Combining N-representability conditions on a budget: the valence electrons of AlN at 2.60 Å

AlN, with its nuclei 2.60 Å apart along z. We keep 8 electrons in 8 localized ROHF/cc-pVDZ orbitals of the triplet, and freeze the other 12. Filled in the mean field: 1 = s(N), 2 = s(Al), 3 = px(N). Half filled: 4 = σ(Al–N), 5 = py(N). Empty: 6 = py(Al), 7 = px(Al), 8 = σ*(Al–N).

H = Σ h_pq E_pq + ½ Σ (pq|rs)(E_pq E_rs − δ_qr E_ps), where E_pq = a_p†a_q + b_p†b_q, and a and b annihilate up and down electrons. Our bounds are for this finite model, defined by these rounded integrals, with h_pq = h_qp, (pq|rs) = (qp|rs) = (rs|pq) and all others zero. Repulsion integrals under 10 were replaced by their mean field. All energies are in millihartree.
h11 = −4001, h22 = −1948, h33 = −3281, h44 = −3326, h55 = −3460, h66 = −1723, h77 = −1854, h88 = −2144, h12 = −42, h14 = 40, h18 = 309, h24 = −239, h28 = −202, h37 = 505, h48 = 522, h56 = 230
(11|11) = 659, (11|22) = 190, (11|33) = 581, (11|44) = 581, (11|55) = 628, (11|66) = 198, (11|77) = 233, (11|88) = 317, (22|22) = 364, (22|33) = 191, (22|44) = 205, (22|55) = 184, (22|66) = 316, (22|77) = 307, (22|88) = 299, (33|33) = 556, (33|44) = 505, (33|55) = 540, (33|66) = 196, (33|77) = 234, (33|88) = 292, (44|44) = 564, (44|55) = 542, (44|66) = 206, (44|77) = 234, (44|88) = 312, (55|55) = 647, (55|66) = 195, (55|77) = 223, (55|88) = 298, (66|66) = 309, (66|77) = 269, (66|88) = 269, (77|77) = 297, (77|88) = 272, (88|88) = 316
(13|13) = 114, (14|14) = 116, (15|15) = 127, (17|17) = 13, (18|18) = 35, (24|24) = 14, (26|26) = 67, (27|27) = 63, (28|28) = 51, (34|34) = 28, (35|35) = 29, (37|37) = 49, (38|38) = 10, (45|45) = 30, (48|48) = 69, (56|56) = 13, (58|58) = 10, (67|67) = 16, (68|68) = 18, (78|78) = 17
(11|14) = −10, (11|18) = −79, (11|24) = 48, (11|28) = 34, (11|37) = −128, (11|48) = −141, (11|56) = −64, (22|14) = 30, (22|24) = −15, (22|37) = 32, (22|48) = 45, (22|56) = 14, (33|14) = −17, (33|18) = −61, (33|24) = 40, (33|28) = 32, (33|37) = −117, (33|48) = −111, (33|56) = −51, (44|14) = −33, (44|18) = −48, (44|24) = 45, (44|28) = 32, (44|37) = −100, (44|48) = −123, (44|56) = −50, (55|14) = −24, (55|18) = −69, (55|24) = 43, (55|28) = 32, (55|37) = −116, (55|48) = −127, (55|56) = −67, (66|14) = 25, (66|28) = 12, (66|37) = 20, (66|48) = 30, (66|56) = 13, (77|14) = 20, (77|28) = 13, (77|37) = 15, (77|48) = 17, (88|14) = 39, (88|18) = −21, (88|24) = 12, (88|28) = 20, (88|37) = −11
(12|14) = 10, (13|17) = −37, (13|38) = −12, (13|78) = 12, (14|18) = −38, (14|28) = 11, (14|37) = 18, (14|48) = 18, (14|56) = 11, (15|16) = −18, (15|45) = −12, (15|58) = −16, (15|68) = 10, (18|37) = 21, (18|48) = 29, (18|56) = 11, (23|27) = 16, (24|28) = 22, (24|37) = −12, (24|48) = −13, (26|68) = 11, (37|48) = 47, (37|56) = 20, (48|56) = 24

What is the best lower bound on the energy E of the lowest triplet that we can find, if the conditions that we add to P, Q and G may cost 2500 in all? The variational 2-RDM (two-electron reduced density matrix) lower bound, or bootstrap, is a semidefinite program. Its unknowns are the one- and two-body moments (expectation values), and it minimizes ⟨H⟩ under conditions that the true state meets. The moments that it finds, the minimizer, need not be those of any state. They can be taken real, and averaged over spin rotations and the changes of orbitals' signs that leave H unchanged. For an open shell, averaging over rotations makes the program smaller but the bound weaker. We start with the sum rules ⟨N⟩ = 8, ⟨E_pq N⟩ = 8⟨E_pq⟩ and ⟨S²⟩ = 2, and with ⟨O†O⟩ ≥ 0 for every O that removes two electrons (the P condition), adds two (Q) or moves one (G).

For orbital 1, say, α1 = a1†a1, β1 = b1†b1, n1 = E11, m1 = 2 − n1, q1 = n1 − 1, S1 is its spin, and z1, s1 and d1 project on zero, single and double occupation. A configuration lists the number of electrons in each orbital. The upper bound comes from a truncated configuration-interaction (CI) trial state, here multireference CISD (up to two electrons moved from 22121000 or 22111001), at −14637.851. Its main configurations, with their weights rounded down, are 22121000 88.0%, 22111001 3.5%, 22101002 1.9%, 20121200 1.3%, 20121020 1.2%, 22011011 1.0%. We build several such states with the help of full CI, which is affordable here, and pick one with a small error. Full CI also guides the search, by showing how much is left to gain. Numbers are computed in floating point unless they are called proved. Proved bounds are rounded outwards. Unproved energies and gains can be off by 1 in their last digit, as we round them so that they add up. Working uses the printed numbers, an expectation value given without working uses the unrounded moments, and a 0 may be a small number rounded.

P, Q and G give −14677.223, which leaves a gap of 39.372. We show a few of the moments, rounded, in units of 10⁻³. We mostly pick ones that differ a lot from the trial state's, or that a test below depends on.
moment | meaning | trial state | minimizer
m4 | holes in σ(Al–N) | 101 | 521
q3 | excess electrons in px(N) | −15 | 115
q5 | excess electrons in py(N) | −8 | 107
z2 | s(Al) empty | 31 | 79
S2·S7 | spin correlation of s(Al) and px(Al) | 0 | 15
S5·S6 | spin correlation of py(N) and py(Al) | 0 | −123
E73 | an electron from px(N) to px(Al) | −79 | 8
Against the trial state, the minimizer changes the terms of H that move no electrons by +63.00. Among the others, it saves most on moving an electron from px(N) to px(Al) (−32.40), then an electron from py(N) to py(Al) (−14.27), then an electron from σ(Al–N) to σ*(Al–N) (−10.09).

Erdahl's T1 condition is ⟨O†O + OO†⟩ ≥ 0 for any sum O of products of three annihilators. The three-body terms cancel. T2 is like T1, but for products of a creator followed by two annihilators. The negative eigenvalues of the whole T1 matrix, over spin orbitals, add up to −1736 in those units, with most weight on products of the orbitals 337 (5%), 267 (5%), 357 (4%) and 556 (4%). Those of T2 add up to −5780, led by 6†56 (3%), 2†25 (2%), 2†26 (2%) and 7†37 (2%).

To find the numbered tests, we scan thousands of simple inequalities at the minimizer, and pick a few that it breaks, favouring short ones with a large estimated gain.

(1) The spin of px(Al) can couple to s(Al) only while that holds one electron, and S2·S7 is −¾ in a singlet and ¼ in a triplet. So S2·S7 ≤ ¼ s2.
⟨¼ s2 − S2·S7⟩ = ¼(19) − 15 = −10.25, which is impossible. The trial state gives 0.4.

(2) An orbital that is empty or doubly occupied acts as a spin ½ (Anderson's pseudospin), which adding a pair flips. W = ¼[(n2 − 1)(n5 − 1) + (E25² + E52²)] is a product of the pseudospins of s(Al) and py(N). It is ¼ or −¾ if neither is singly occupied, and otherwise 0. So W ≤ ¼(1 − s5).
⟨¼(1 − s5) − W⟩ = ⟨¼ − ¼ q5 − ¼ s5 + ¼ m2q5 − ½ E52²⟩ = 250 − ¼(107) − ¼(872) + ¼(−31) − ½(17) = −11, which is impossible. The trial state gives 3.8.

(3) W = S2·S3 − 3 S2·S7 vanishes unless s(Al) has an unpaired electron. If only orbital 3 has one too, W ≥ −¾, and if only 7 has, W ≥ −¾. If both have, W is −½ in the quartet and ½ ± ½√13 in the doublets. So, rounding down, W ≥ −(11/8) s2.
⟨(11/8) s2 + S2·S3 − 3 S2·S7⟩ = (11/8)(19) + (−32) − 3(15) ≈ −51, which is impossible. The trial state gives 2.2.

(4) X = α3 + β3 + α7 − 1 takes integer values, so X(X − 1) ≥ 0.
⟨½X(X − 1)⟩ = ⟨1 − α3 − β3 − α7 + α3β3 + α3α7 + β3α7⟩ = 1000 − 557 − 557 − 79 + 128 + 0 + 41 = −24, which is impossible. The trial state gives 10.

T2′ extends T2 by letting each of its two squares add its own single annihilators, on any of the same orbitals, to O. Braces limit O to some orbitals. Three sets in braces give the orbitals for each of O's three factors. Doublet or quartet limits O to that spin. We can ask that a few orbitals have a positive reduced density matrix, with only the electron numbers and spins that the other orbitals can complete. Its higher moments are new unknowns, shared with any other condition on those orbitals.
A condition's cost is its number of Lagrange multipliers: one for an equation or inequality, and r(r + 1)/2 for each spin block with r rows, which makes 6304 for P, Q and G. Its least eigenvalue is that of its matrix at the current minimizer, in the moments' units, with a row for each distinct product of operators. Its gain is the rise in the bound when we add it and solve again. A density matrix has a row for each allowed state. Higher moments are chosen to make the least eigenvalue as large as possible, even where kept conditions share them.
These are the candidates, each tried on its own. Some come from the tests. The others are of types drawn at random, with any orbitals picked from many choices for a large estimated gain, at this minimizer or at the one with another candidate added.
condition | cost | least eigenvalue | gain
(a) (4) for every choice of orbitals | 56 | – | 0.482
(b) (2) for every choice of orbitals | 56 | – | 0.239
(c) quartet T2 on {1,2,4,8} | 300 | −21 | 2.081
(d) T1 on {3,7}{5,6,7}{2,3,4,5} | 808 | −39 | 3.871
(e) T2′ on {2,7}†{3,5,7}{2,3,5,7} | 819 | −25 | 1.252
(f) T2 on {2,7}†{2,3,4}{5,6,7} | 837 | −27 | 2.308
(g) T1 on {2,3,5,6,7} | 875 | −40 | 3.599
(h) density matrix of {2,4,5,6} | 943 | −0.98 | 3.841

Do the gains add? We try some pairs.
conditions | cost | sum of their gains | gain together
(a) and (c) | 356 | 2.563 | 2.660
(a) and (e) | 875 | 1.734 | 1.542
(a) and (g) | 931 | 4.081 | 3.599
(b) and (d) | 864 | 4.110 | 3.915
(b) and (f) | 893 | 2.547 | 2.317
(b) and (h) | 999 | 4.080 | 3.945
(c) and (g) | 1175 | 5.680 | 6.239
(c) and (h) | 1243 | 5.922 | 6.255
(d) and (g) | 1683 | 7.470 | 4.623
(d) and (h) | 1751 | 7.712 | 6.753
(e) and (g) | 1694 | 4.851 | 3.947
(f) and (h) | 1780 | 6.149 | 5.080
Of these pairs, (d) and (g) overlap most, by 2.847. (c) and (g) help each other most, by 0.559.

These are all the combinations that fit the budget and leave no room for another candidate.
conditions | cost | sum of their gains | gain together
(a), (b), (c), (d) and (e) | 2039 | 7.925 | 7.065
(a), (b), (c), (d) and (f) | 2057 | 8.981 | 7.134
(a), (b), (c), (d) and (g) | 2095 | 10.272 | 7.050
(a), (b), (c), (d) and (h) | 2163 | 10.514 | 9.393
(a), (b), (c), (e) and (f) | 2068 | 6.362 | 5.143
(a), (b), (c), (e) and (g) | 2106 | 7.653 | 6.653
(a), (b), (c), (e) and (h) | 2174 | 7.895 | 8.220
(a), (b), (c), (f) and (g) | 2124 | 8.709 | 6.973
(a), (b), (c), (f) and (h) | 2192 | 8.951 | 7.767
(a), (b), (c), (g) and (h) | 2230 | 10.242 | 9.189
(d), (e) and (f) | 2464 | 7.431 | 4.498
We keep (a), (b), (c), (d) and (h). Adding up the separate gains would have made the same choice.

The gap is now 29.979. What is still wrong with the minimizer?
moment | meaning | trial state | minimizer
d7 | px(Al) doubly occupied | 14 | 37
m4 | holes in σ(Al–N) | 101 | 388
n6 | electrons in py(Al) | 38 | 157
S3·S7 | spin correlation of px(N) and px(Al) | 0 | −38
E73 | an electron from px(N) to px(Al) | −79 | −15
Against the trial state, the minimizer changes the terms of H that move no electrons by +40.63. Among the others, it saves most on moving an electron from px(N) to px(Al) (−14.29), then two electrons from px(N) and σ(Al–N) to px(Al) and σ*(Al–N) (−8.08), then two electrons from σ(Al–N) and py(N) to py(Al) and σ*(Al–N) (−6.94).

The negative eigenvalues of T1 add up to −554, led by 348 (8%), 458 (7%), 448 (7%) and 347 (6%). Those of T2 add up to −2107, led by 7†37 (5%), 7†47 (4%), 2†23 (3%) and 7†48 (3%).

(5) The spin of px(Al) can't pair fully with px(N) and σ(Al–N) at once. They have spin j ≤ 1, and its product with a spin ½ is at least −(j + 1)/2. So S7·(S3 + S4) ≥ −s7.
⟨s7 + S3·S7 + S4·S7⟩ = 20 + (−38) + (−20) = −38, which is impossible. The trial state gives 20.5.

(6) X = α3 + α7 − β7 takes integer values, so X(X − 1) ≥ 0.
⟨½X(X − 1)⟩ = ⟨β7 + α3α7 − α3β7 − α7β7⟩ = 47 + 7 − 32 − 37 = −15, which is impossible. The trial state gives 10.

Leaving out each addition in turn would lose 0.010, 0.000, 2.640, 2.847 and 2.818. So (2) for every choice of orbitals could now be dropped. For comparison, P, Q and G would leave 24.552 with all of T1 at a cost of 15792, or 11.202 with all of T2′ at a cost of 164856.

For the member of the multiplet with Sz = S, which S₊ annihilates, instead of the average over rotations, P, Q and G alone would cost 18200 and leave an energy gap of 23.295.

For the conditions that we kept, the Lagrange multipliers write H as a constant plus terms with nonnegative expectation values (a sum-of-squares certificate, too long to print). Rounding them and the trial state, checking in exact arithmetic and rounding the result outwards proves −14667.831 ≤ E ≤ −14637.851.
Evaluating the certificate in the trial state shows where the remaining gap is, rounded so as to add up: 2.656 in P, 5.569 in Q, 16.681 in G, 0.038 in (4) for every choice of orbitals, 0.998 in quartet T2 on {1,2,4,8}, 2.407 in T1 on {3,7}{5,6,7}{2,3,4,5} and 1.630 in the density matrix of {2,4,5,6}. The other condition has under 0.001. Full CI gives −14639.836, so 1.985 of the gap is the trial state's own error.